Bound states of a waveguide junction with four leads

· · · · · A · ·
← B · · C D E →
· F G H I · J ·
← K · L · · · ·
· · · M → · · ·

The lettered columns are 3, 5, 5, 5, 3 and 4 wide, and the rows, from the top, 5, 5, 4, 4 and 4 high. Each arrow continues its row or column to infinity. With hard walls, bound the eigenvalues λₙ of −∇² below the continuum.

Bounds are rounded outwards (lower ones down, upper ones up). Gaps and binding energies come from the printed numbers.

The leads are 4 and 5 wide, so the continuum's edge is π²/25 = 0.3947842. Hersch's method gives each shared border its own number p, and adds p∫ψ² over that border to the energy on one side and −p∫ψ² on the other, which changes nothing in total. Each piece then separates into intervals with these Robin coefficients at their ends (∞ at walls), and λ₁ is at least the lowest piece's level. The table gives each interval's two coefficients and its ground state, with rounded constants and coordinates measured within the piece, and adds up the exact levels, each rounded down.

piece | x ends: ground state | y ends: ground state | level ≥
A | (∞, ∞): sin(πx/3) | (−0.9, ∞): sinh(0.900(5−y)) | 1.096 − 0.810 = 0.286
B | (0.36, ∞): sin(0.685(3−x)) | (−0.4, ∞): sinh(0.383(5−y)) | 0.469 − 0.147 = 0.322
C | (∞, 0.1): sin(0.367x) | (0.1, ∞): sin(0.367(5−y)) | 0.134 + 0.134 = 0.268
D | (−0.1, 0.1): exp(−0.1x) | (∞, 0.9): sin(0.523y) | −0.010 + 0.273 = 0.263
E | (−0.1, 0.36): sin(0.146(4−x) + 0.39) | (0.6, ∞): sin(0.491(5−y)) | 0.021 + 0.241 = 0.262
F | (∞, −0.2): sin(0.351x) | (0.5, 0.4): cos(0.413y − 0.88) | 0.123 + 0.170 = 0.293
G | (0.2, −0.6): cosh(0.601x + 0.35) | (∞, ∞): sin(πy/4) | −0.362 + 0.616 = 0.254
H | (0.6, −0.2): sinh(0.156x + 0.27) | (0.3, ∞): sin(0.523(4−y)) | −0.025 + 0.273 = 0.248
I | (0.2, ∞): sin(0.406(5−x)) | (∞, −0.1): sin(0.316y) | 0.164 + 0.099 = 0.263
J | (∞, ∞): sin(πx/4) | (∞, −0.6): sinh(0.589y) | 0.616 − 0.348 = 0.268
K | (0.59, ∞): sin(0.747(3−x)) | (∞, −0.5): sinh(0.479y) | 0.557 − 0.230 = 0.327
L | (∞, ∞): sin(πx/5) | (0.2, −0.3): cosh(0.311y + 0.76) | 0.394 − 0.097 = 0.297
M | (∞, 0.59): sin(0.490x) | (∞, −0.2): sin(0.190y) | 0.239 + 0.036 = 0.275

The leads at K and M, with p = −0.59, have π²/16 − 0.59² ≥ 0.268 and the leads at B and E, with p = −0.36, have π²/25 − 0.36² ≥ 0.265. So λ₁ ≥ 0.248.

Cutting off a lead 1.5 widths down with a Robin wall of coefficient κ leaves a tail that costs at least its threshold minus κ². So λₙ is at least the smaller of that and the cut region's n-th level, which finite elements bound by Lehmann–Goerisch. The same functions, with tails that decay at the rate κ, give upper bounds. Binding is the edge minus the upper bound.

n | widest lead's κ | lower | upper | binding/edge | gap/binding
1 | 0.2584 | 0.327924 | 0.327948 | 16.9% | 0.036%
2 | 0.1365 | 0.376135 | 0.376142 | 4.72% | 0.038%

Neumann cuts at the arrows' tails (Robin ones in narrower leads) leave level 3 at or above 0.4042, so exactly two levels lie below the edge. The maps give the trial probabilities in percent (uncertified), with the sign of ψ, or ± where both signs matter.

n = 1, with 7% in the leads:
 ·  ·  ·  ·  1  ·
<1  ·  · 26 25 28
<1 <1  2  8  ·  2
<1  ·  1  ·  ·  ·
 ·  · <1  ·  ·  ·

n = 2, with 11% in the leads:
  ·   ·   ·   ·  <1   ·
 <1   ·   ·  +6  −1 −13
 <1  +1 +28 +11   ·  −1
 <1   · +22   ·   ·   ·
  ·   ·  +6   ·   ·   ·